A two-dimensional donor near a hard hyperbolic hollow

Let r₁ and r₂ be the distances from z = −2 and z = 2 on the axis. An electron is kept to r₁ − r₂ > 2, with ψ = 0 on the boundary and H = −½∇² − 1/r₂, in effective atomic units. Enclose E, the lowest level that is odd in y, in the continuum (y, z) plane.

Bounds are rounded outwards (lower ones down, upper ones up), as are the least and greatest ratios before they are added. Gaps come from the printed numbers.

Removing the wall gives E ≥ −2/9.

With ξ, η = (r₁ ± r₂)/4 and ψ = y f(ξ)g(η), 2r₁r₂(H − ε)ψ/ψ = α(ξ) + β(η), where
  αf = (1 − ξ²)f″ − 3ξf′ − (8εξ² + 4ξ)f,
  βg = (η² − 1)g″ + 3ηg′ + (8εη² − 4η)g.
For positive f and g that vanish at the wall, min α + min β ≥ 0 proves E ≥ ε, and max α + max β ≤ 0 proves E ≤ ε, since (H − ε)ψ/ψ then has one sign (Barta). Write ε = −p²/8. Put t = (ξ − 1)/(ξ + 1) in f and η = 1 − ½t in g, with derivatives in t from now on. The form f = e^(−pξ)(ξ + 1)^σ u(t), with σ = 2/p − 1.5, keeps α bounded. When a quotient's numerator and denominator are expanded in t^j(1 − t)^(n − j), it is a weighted mean of the ratios of their coefficients.

At p = 0.729:
  1062882αu = −(1062882t − 2125764t² + 1062882t³)u″ − (1594323 − 2581773.912t − 2111913t²)u′ − (3344661.493038 + 2304323t)u,
  u = 3 + 2t,
  α = (−13222630.479114 − 8438744.162076t − 384820t²)/[1062882(3 + 2t)],
  with ratios −13222630.479114/3188646 ≈ −4.147, −34884005.120304/8503056 ≈ −4.103, −22046194.64119/5314410 ≈ −4.148.
  βg = −(4t − t²)g″ − (6 − 3t)g′ − (4.531441 − 2.531441t + 0.13286025t²)g, and a finite β needs g″(1) = −g′(1),
  g = (1 − t)(87 − 40t + 8t² − t³) = 87 − 127t + 48t² − 9t³ + t⁴,
  β = (367.764633 − 177.506993t + 33.93199025t² + 6.097379t³ − 3.594323t⁴ + 0.13286025t⁵)/(87 − 40t + 8t² − t³),
  with ratios 367.764633/87 ≈ 4.227, 1661.316172/395 ≈ 4.206, 3001.55034825/718 ≈ 4.180, 2720.49772175/653 ≈ 4.166, 1239.19159875/297 ≈ 4.172, 226.8255465/54 ≈ 4.200.
Since −4.15 + 4.16 > 0, E ≥ −0.06644.

At p = 0.72:
  81αu = −(81t − 162t² + 81t³)u″ − (121.5 − 188.28t − 166.5t²)u′ − (262.2996 + 184t)u,
  u = 4 + 3t,
  α = (−1413.6984 − 958.0588t − 52.5t²)/[81(4 + 3t)],
  with ratios −1413.6984/324 ≈ −4.3633, −3785.4556/891 ≈ −4.2485, −2424.2572/567 ≈ −4.2756.
  βg = −(4t − t²)g″ − (6 − 3t)g′ − (4.5184 − 2.5184t + 0.1296t²)g,
  g = (1 − t)(87 − 40t + 8t² − t³) = 87 − 127t + 48t² − 9t³ + t⁴,
  β = (368.8992 − 179.1632t + 34.8416t² + 5.8496t³ − 3.5552t⁴ + 0.1296t⁵)/(87 − 40t + 8t² − t³),
  with ratios 368.8992/87 ≈ 4.2402, 1665.3328/395 ≈ 4.2160, 3007.1808/718 ≈ 4.1883, 2724.3872/653 ≈ 4.1721, 1240.512/297 ≈ 4.1768, 227.0016/54 ≈ 4.2037.
Since −4.248 + 4.241 < 0, E ≤ −0.06480.

Polynomials fitted to flatten α and β do better, and are checked exactly. Numerical solutions guide the fits and each ε. The ranges are taken at ε ≈ E, and gaps are relative to the free level's binding 2/9.
degree | range of α | range of β | lower | upper | relative gap | seconds
2 | 1.3e-4 | 2.4 | −0.076 | −0.048 | 0.13 | 0.1
3 | 4.7e-6 | 0.19 | −0.0673 | −0.0648 | 0.011 | 0.1
4 | 2.8e-7 | 0.0061 | −0.065649 | −0.065579 | 3.2e-4 | 0.1
6 | 3.0e-9 | 7.0e-6 | −0.065609738 | −0.065609658 | 3.6e-7 | 0.1
α and β approach the separation constants −4.205 and 4.205 (uncertified).

Scaling the wall and both foci together:
nucleus's z | lower | upper
1.4 | −0.05441 | −0.05440
1.8 | −0.06126 | −0.06125
2 | −0.06561 | −0.06560
2.8 | −0.09098 | −0.09097